A lower bound from overlapping impurity models for a 12-site piece of the triangular lattice in the Hubbard model

The sites, with one orbital each, lie on a triangular grid:

   1           2
 3   4   5   6   7
       8   9
    10  11
          12

The 18 nearest-neighbour bonds are 3–4–5–6–7, 8–9, 10–11–12, 1–3, 1–4, 2–6, 2–7, 4–8, 5–8, 5–9, 6–9, 8–10, 8–11 and 9–11. The Hamiltonian is H = −t Σ hᵢⱼ + U Σ nᵢ↑nᵢ↓, where hᵢⱼ = Σσ (c†ᵢσ cⱼσ + h.c.) hops along a bond. Here t = 1 and U = 6, so energies are in units of t.

We bound E₀, the lowest energy of this finite lattice model with 12 electrons, by writing H as small impurity models plus free electrons.

Bounds are rounded outwards (lower ones down, upper ones up). Gaps and their percentages come from the printed numbers.

The one-electron levels are −3.610, −2.135, −1.969, −0.906, −0.265, 0.317, 0.915, 1 (twice), 1.750, 1.837 and 2.066, so 12 free electrons close a shell below a gap of 0.598. The best determinant found, which breaks spin symmetry with |n↑ − n↓| up to 0.94, gives −4.264 and a Lanczos vector of spin 0 over 853,776 determinants gives E₀ ≤ −5.730. The difference, 1.466, serves as the correlation energy.

Let P be the spin-summed density matrix of free electrons at a temperature τ. For τ = 2, the best of seven tried for single sites, the chemical potential is 0.06 and the occupations, each rounded from its full value, are 1.72, 1.50, 1.47, 1.24, 1.08, 0.94, 0.79, 0.77 (×2), 0.60, 0.58 and 0.54. In P, site i is tied to just one other orbital, its bath fᵢ ∝ Σ Pᵢⱼcⱼ over j ≠ i. Since 6n↑n↓ = 3(n − 1)² + 3(n − 1), we take from H, for each site, the two-orbital piece 3(nᵢ − 1)² − vΣσ(c†ᵢσfᵢσ + h.c.) + a(nᵢ − 1) + b(Σσ f†ᵢσfᵢσ − 1), with fᵢ normalized. What remains has no interaction, and the lowest energies of all the parts add up to a lower bound, although the fᵢ overlap. A piece's lowest energy is taken over all electron numbers. Below, fᵢ is row i of 100P, rounded and without its smallest entries, for the first of the equivalent sites; v, a and b are tuned; and the slack is the piece's mean in the symmetry-averaged trial state less its bound.

sites | fᵢ ∝ | v | a | b | energy ≥ | slack
1, 3 | 24c₃ + 23c₄ | 0.63 | −0.23 | −0.34 | −0.4628 | 0.103
2, 7 | 24c₇ + 23c₆ | 0.63 | −0.23 | −0.34 | −0.4628 | 0.105
4 | 23c₁ + 23c₃ + 22c₅ + 21c₈ − 2c₉ − 2c₁₁ | 0.69 | −0.12 | −0.25 | −0.5389 | 0.231
5 | 22c₄ + 22c₆ + 21c₈ + 21c₉ − 2c₁₀ − 2c₁₁ | 0.9 | −0.3 | −0.38 | −0.8434 | 0.251
6 | 23c₂ + 23c₇ + 22c₅ + 22c₉ | 0.68 | −0.11 | −0.23 | −0.5253 | 0.240
8 | 22c₁₀ + 21c₄ + 21c₅ + 21c₁₁ + 20c₉ | 0.92 | −0.23 | −0.4 | −0.8754 | 0.255
9 | 22c₆ + 21c₅ + 21c₁₁ + 20c₈ − 2c₄ | 0.83 | −0.33 | −0.21 | −0.7380 | 0.266
10 | 22c₈ + 22c₁₁ − 2c₅ | 0.59 | −0.43 | −0.3 | −0.4166 | 0.139
11 | 23c₁₂ + 22c₁₀ + 21c₈ + 21c₉ − 2c₄ − 2c₅ | 0.89 | −0.04 | −0.06 | −0.8278 | 0.302
12 | 23c₁₁ | 0.49 | −0.5 | −0.21 | −0.2959 | 0.057

The 12 pieces add up to at least −6.9125. H's one-body matrix less theirs has eigenvalues e = 0.2703, 0.3039, 0.3969, 0.4241, 0.4893, 0.4907, 0.4975 (twice), 0.5255, 0.6053, 0.8750 and 1.0039, and the remainder is Σ e(n − 1) over those orbitals. With 12 electrons Σ e(n − 1) is at least −1.630, so E₀ ≥ −1.63 − 6.9125 = −8.5425. The 12 pieces' slacks add up to 2.157, which is 77% of the 2.8125 between this and the upper bound. The pieces take so much hopping that the gap at the Fermi level shrinks from 0.598 to 0.0068 in the remainder.

With P unrounded, τ sets how far the baths reach. A piece can also be a bond with its baths (orthogonalized to it and each other), any one-body terms and tuned shares of U. Each bound is found and verified in about 0.2 s for sites and 1.9 s for bonds, and gaps are shares of the correlation energy.

τ | neighbours' share of Σ Pᵢⱼ², i ≠ j | E₀ ≥ from 12 sites | gap | E₀ ≥ from 18 bonds | gap
0.1 | 83% | −10.751 | 342% | −7.555 | 124%
0.2 | 87% | −10.087 | 297% | −7.471 | 119%
0.3 | 89% | −9.598 | 264% | −7.440 | 117%
0.5 | 93% | −9.000 | 223% | −7.329 | 109%
0.7 | 95% | −8.676 | 201% | −7.190 | 100%
1 | 98% | −8.426 | 184% | −7.031 | 89%
2 | 99.7% | −8.369 | 180% | −6.877 | 78%

Without baths, the bounds and gaps are −16.436 (730%) for sites, −13.729 (546%) for bonds, −8.681 (201%) for triples and −7.371 (112%) for connected sets of four. At best, −6.877 ≤ E₀ ≤ −5.730. At other U, the best of those temperatures give:

U | best determinant | E₀ ≤ | τ | E₀ ≥ from sites | gap | τ | E₀ ≥ from bonds | gap
0.5 | −15.5664 | −15.6130 | 0.1 | −15.7395 | 271% | 0.1 | −15.6453 | 69%
1 | −14.008 | −14.199 | 0.3 | −14.593 | 206% | 0.1 | −14.311 | 59%
2 | −10.933 | −11.708 | 0.5 | −12.760 | 136% | 0.1 | −12.134 | 55%
4 | −6.308 | −8.000 | 1 | −10.123 | 125% | 2 | −8.957 | 57%
8 | −3.223 | −4.412 | 2 | −7.073 | 224% | 2 | −5.545 | 95%